Closed-form bounds for a 15-site piece of the square lattice in the Hubbard model

The sites, with one orbital each, lie on a square grid:

 1   2   3   4   5
 6   7   8   9  10
            11  12  13
            14  15

The 20 nearest-neighbour bonds are 1–2–3–4–5, 6–7–8–9–10, 11–12–13, 14–15, 1–6, 2–7, 3–8, 4–9, 5–10, 9–11, 10–12, 11–14 and 12–15. The Hamiltonian is H = −t Σ hᵢⱼ + U Σ nᵢ↑nᵢ↓, where hᵢⱼ = Σσ (c†ᵢσ cⱼσ + h.c.) hops along a bond. Here t = 1 and U = 2.4, so energies are in units of t.

We bracket E₀, the lowest energy of this finite lattice model with 15 electrons, from the bond graph and its spectrum. Working figures are rounded, while bounds come from interval arithmetic.

Bounds are rounded outwards (lower ones down, upper ones up, after a tiny safety margin that can shift even round values), and working figures to the nearest. Gaps and percentages come from the printed bounds, and a percentage after “at least” is rounded down.

The graph is bipartite, with the eight sites 2, 4, 6, 8, 10, 11, 13 and 15 on one sublattice and seven on the other, so by Lieb's theorem the ground state has spin 1/2. Its adjacency matrix A has one zero eigenvalue, and the others are ±x, where y = x² solves y⁷ − 20y⁶ + 140y⁵ − 423y⁴ + 571y³ − 346y² + 85y − 5 = 0. So x = 2.93698, 2.40419, 1.78092, 1.10358, 0.78676, 0.70846 and 0.28908. Dropping the repulsion gives E₀ ≥ −2Σx ≥ −20.020.

At half filling the repulsion equals 1.2Σ(nᵢ − 1)². Shared equally among each site's bonds, it leaves 20 dimers, whose lowest states are singlets at w/2 − √(w²/4 + 4), with w the mean of 2.4/degree over the two ends.

degrees | bonds | w | energy ≥
1 and 4 | 1 | 3/2 | −1.3861
2 and 2 | 2 | 6/5 | −1.4881
2 and 3 | 5 | 1 | −1.5616
2 and 4 | 1 | 9/10 | −1.6001
3 and 3 | 5 | 4/5 | −1.6397
3 and 4 | 6 | 7/10 | −1.6804

These add up to −32.0513, worse than dropping the repulsion. Give each site all of its repulsion and half of each hop. Its d neighbours act as one orbital with hopping √d/2, so that star's lowest energy is 0.6 − √(0.36 + d). With one of degree 1, five of degree 2, seven of degree 3 and two of degree 4, E₀ ≥ −0.5662 − 5×0.9363 − 7×1.2331 − 2×1.4881 = −16.8556.

Langer and Mattis's bound splits H − 9 by spin, into two copies of Tσ + 0.6Σsᵢ(nᵢσ − ½), where Tσ is one spin's hopping and sᵢ = 2nᵢ,−σ − 1 = ±1 is conserved. With s the diagonal matrix of those signs, each is at least −½tr√(A² + 0.36 − 0.6(As + sA)). Changing sign on one sublattice reverses only the last term, so by concavity it can be dropped:
E₀ ≥ 9 − tr√(A² + 0.36) ≈ 9 − 2(2.9976 + 2.4779 + 1.8793 + 1.2561 + 0.9894 + 0.9284 + 0.6660) − 0.6 = −13.9894, and the certified bound is E₀ ≥ −13.990.

For upper bounds, let the two spins fill the negative levels of −A with opposite staggered potentials ±Δ. At Δ = 0.6, with ω = √(x² + Δ²), each eigenvalue ±x contributes −x²/ω to the hopping energy and Δ/ω to the total staggered moment.

x | eigenvalues | ω | x²/ω | Δ/ω
2.93698 | 2 | 2.99764 | 2.87755 | 0.20016
2.40419 | 2 | 2.47793 | 2.33264 | 0.24214
1.78092 | 2 | 1.87928 | 1.68771 | 0.31927
1.10358 | 2 | 1.25614 | 0.96955 | 0.47765
0.78676 | 2 | 0.98944 | 0.62560 | 0.60640
0.70846 | 2 | 0.92839 | 0.54063 | 0.64628
0.28908 | 2 | 0.66601 | 0.12547 | 0.90089
0.00000 | 1 | 0.60000 | 0.00000 | 1.00000

The hopping energy is −18.31830, and the moment per site is m = 0.519039. Each site's double occupancy is (1 − mᵢ²)/4, and uneven moments only lower the total, so this spin-density wave's repulsion is at most 9(1 − m²) ≈ 6.57539, and E₀ ≤ −11.742. A self-consistent unrestricted determinant reaches −11.790, with |n↑ − n↓| = 0.72 (13), 0.62 (15), 0.59 (1, 6), 0.56 (5), 0.55 (2, 14), 0.54 (7), 0.53 (11), 0.51 (4, 10), 0.48 (8), 0.46 (3), 0.43 (9) and 0.39 (12) on the sites in brackets.

A product of singlets puts the two-electron ground state on 1–6, 3–4, 5–10, 7–8, 9–11, 12–13 and 14–15 (1.2 − √5.44 = −1.1324 each), and leaves one electron on site 2. The other 13 bonds average to zero, so E₀ ≤ −7.926.

With the unrestricted determinant, −13.990 ≤ E₀ ≤ −11.790, a gap of 19% of that state's binding energy from separate sites. A matrix-product state of bond dimension 200 reaches −12.764, so at least 44% of that gap is on the upper side. Redoing the closed-form constructions at other U gives:

U | E₀ ≥ | ≤ spin-density wave | ≤ product of singlets | gap to the best of these
0.5 | −18.398 | −18.153 | −12.358 | 1.3%
1 | −17.008 | −16.305 | −10.930 | 4.3%
2 | −14.747 | −12.882 | −8.652 | 14%
4 | −11.555 | −8.469 | −5.798 | 36%
8 | −7.870 | −4.761 | −3.304 | 65%
16 | −4.614 | −2.468 | −1.723 | 87%